Kambe's coupling scheme for a Heisenberg magnet on a graph of six sites and 13 bonds

Site i has spin sᵢ and spin vector Sᵢ (ħ = 1). Find the lowest eigenvalue E₀, and the fields h at which the magnetization jumps when −hΣᵢ Sᵢᶻ is added, for
  (a) H = 5S₁·S₂ + 4S₁·S₄ + 4S₁·S₅ + 3S₁·S₆ + 4S₂·S₄ + 4S₂·S₅ + 3S₂·S₆ + 4S₃·S₄ + 4S₃·S₅ + 3S₃·S₆ − 2S₄·S₅ + 3S₄·S₆ + 3S₅·S₆, with spin 1/2 on sites 1, 2 and 3; 3/2 on sites 4, 5 and 6
  (b) H = 5S₁·S₂ − S₁·S₄ − S₁·S₅ + 2S₁·S₆ − S₂·S₄ − S₂·S₅ + 2S₂·S₆ − S₃·S₄ − S₃·S₅ + 2S₃·S₆ + 4S₄·S₅ + 2S₄·S₆ + 2S₅·S₆, with all spins 1
  (c) H = 2S₁·S₂ + 4S₁·S₄ + 4S₁·S₅ + S₁·S₆ + 4S₂·S₄ + 4S₂·S₅ + S₂·S₆ + 4S₃·S₄ + 4S₃·S₅ + S₃·S₆ + 2S₄·S₅ + S₄·S₆ + S₅·S₆, with all spins 1

(a) Let A = S₁ + S₂, B = A + S₃, C = S₄ + S₅, D = B + C, S = D + S₆. Then
  H = 5S₁·S₂ − 2S₄·S₅ + 4B·C + 3D·S₆ = (5/2)A² − 2B² − 3C² + (1/2)D² + (3/2)S² − 15/8.
These squares commute, a group of spin p has the square p(p + 1), and only the triangle rule ties their spins. For each spin of each group, keep the least sum of the terms within it, with the spins of its two parts that reach it:
  For A, spin 0 gives 0; 1 gives 5
  For B, spin 1/2 from (0, 1/2) gives −3/2; 3/2 from (1, 1/2) gives 5 − 15/2 = −5/2
  For C, spin 0 gives 0; 1 gives −6; 2 gives −18; 3 gives −36
  For D, spin 1/2 from (3/2, 2) gives −5/2 − 18 + 3/8 = −161/8; 3/2 from (3/2, 3) gives −5/2 − 36 + 15/8 = −293/8; 5/2 from (3/2, 3) gives −5/2 − 36 + 35/8 = −273/8; 7/2 from (3/2, 3) gives −5/2 − 36 + 63/8 = −245/8; 9/2 from (3/2, 3) gives −5/2 − 36 + 99/8 = −209/8
  For S, spin 0 from (3/2, 3/2) gives −293/8; 1 from (3/2, 3/2) gives −293/8 + 3 = −269/8; 2 from (3/2, 3/2) gives −293/8 + 9 = −221/8; 3 from (3/2, 3/2) gives −293/8 + 18 = −149/8; 4 from (5/2, 3/2) gives −273/8 + 30 = −33/8; 5 from (7/2, 3/2) gives −245/8 + 45 = 115/8; 6 from (9/2, 3/2) gives −209/8 + 63 = 295/8

So E₀ = −293/8 − 15/8 = −77/2, at total spin 0. Minimizing each square separately would give −45, 17% too low. The slopes of the lower convex hull of the last line are the fields: the magnetization jumps to 1 at h = 3, to 2 at h = 6, to 3 at h = 9, to 4 at h = 29/2, to 5 at h = 37/2 and to 6 at h = 45/2.

(b) With the same groups,
  H = 5S₁·S₂ + 4S₄·S₅ − B·C + 2D·S₆ = (5/2)A² + (1/2)B² + (5/2)C² − (3/2)D² + S² − 20.
The least partial sums are
  For A, spin 0 gives 0; 1 gives 5; 2 gives 15
  For B, spin 0 from (1, 1) gives 5; 1 from (0, 1) gives 1; 2 from (1, 1) gives 5 + 3 = 8; 3 from (2, 1) gives 15 + 6 = 21
  For C, spin 0 gives 0; 1 gives 5; 2 gives 15
  For D, spin 0 from (0, 0) gives 5; 1 from (1, 0) gives 1 − 3 = −2; 2 from (1, 1) gives 1 + 5 − 9 = −3; 3 from (2, 1) gives 8 + 5 − 18 = −5; 4 from (2, 2) gives 8 + 15 − 30 = −7; 5 from (3, 2) gives 21 + 15 − 45 = −9
  For S, spin 0 from (1, 1) gives −2; 1 from (2, 1) gives −3 + 2 = −1; 2 from (3, 1) gives −5 + 6 = 1; 3 from (4, 1) gives −7 + 12 = 5; 4 from (5, 1) gives −9 + 20 = 11; 5 from (5, 1) gives −9 + 30 = 21; 6 from (5, 1) gives −9 + 42 = 33

So E₀ = −2 − 20 = −22, at total spin 0. Minimizing each square separately would give −65, 195% too low. The magnetization jumps to 1 at h = 1, to 2 at h = 2, to 3 at h = 4, to 4 at h = 6, to 5 at h = 10 and to 6 at h = 12.

(c) With the same groups,
  H = 2S₁·S₂ + 2S₄·S₅ + 4B·C + D·S₆ = A² − 2B² − C² + (3/2)D² + (1/2)S² − 9.
The least partial sums are
  For A, spin 0 gives 0; 1 gives 2; 2 gives 6
  For B, spin 0 from (1, 1) gives 2; 1 from (0, 1) gives −4; 2 from (1, 1) gives 2 − 12 = −10; 3 from (2, 1) gives 6 − 24 = −18
  For C, spin 0 gives 0; 1 gives −2; 2 gives −6
  For D, spin 0 from (2, 2) gives −10 − 6 = −16; 1 from (3, 2) gives −18 − 6 + 3 = −21; 2 from (3, 2) gives −18 − 6 + 9 = −15; 3 from (3, 2) gives −18 − 6 + 18 = −6; 4 from (3, 2) gives −18 − 6 + 30 = 6; 5 from (3, 2) gives −18 − 6 + 45 = 21
  For S, spin 0 from (1, 1) gives −21; 1 from (1, 1) gives −21 + 1 = −20; 2 from (1, 1) gives −21 + 3 = −18; 3 from (2, 1) gives −15 + 6 = −9; 4 from (3, 1) gives −6 + 10 = 4; 5 from (4, 1) gives 6 + 15 = 21; 6 from (5, 1) gives 21 + 21 = 42

So E₀ = −21 − 9 = −30, at total spin 0. Minimizing each square separately would give −39, 30% too low. The magnetization jumps to 1 at h = 1, to 2 at h = 2, to 3 at h = 9, to 4 at h = 13, to 5 at h = 17 and to 6 at h = 21.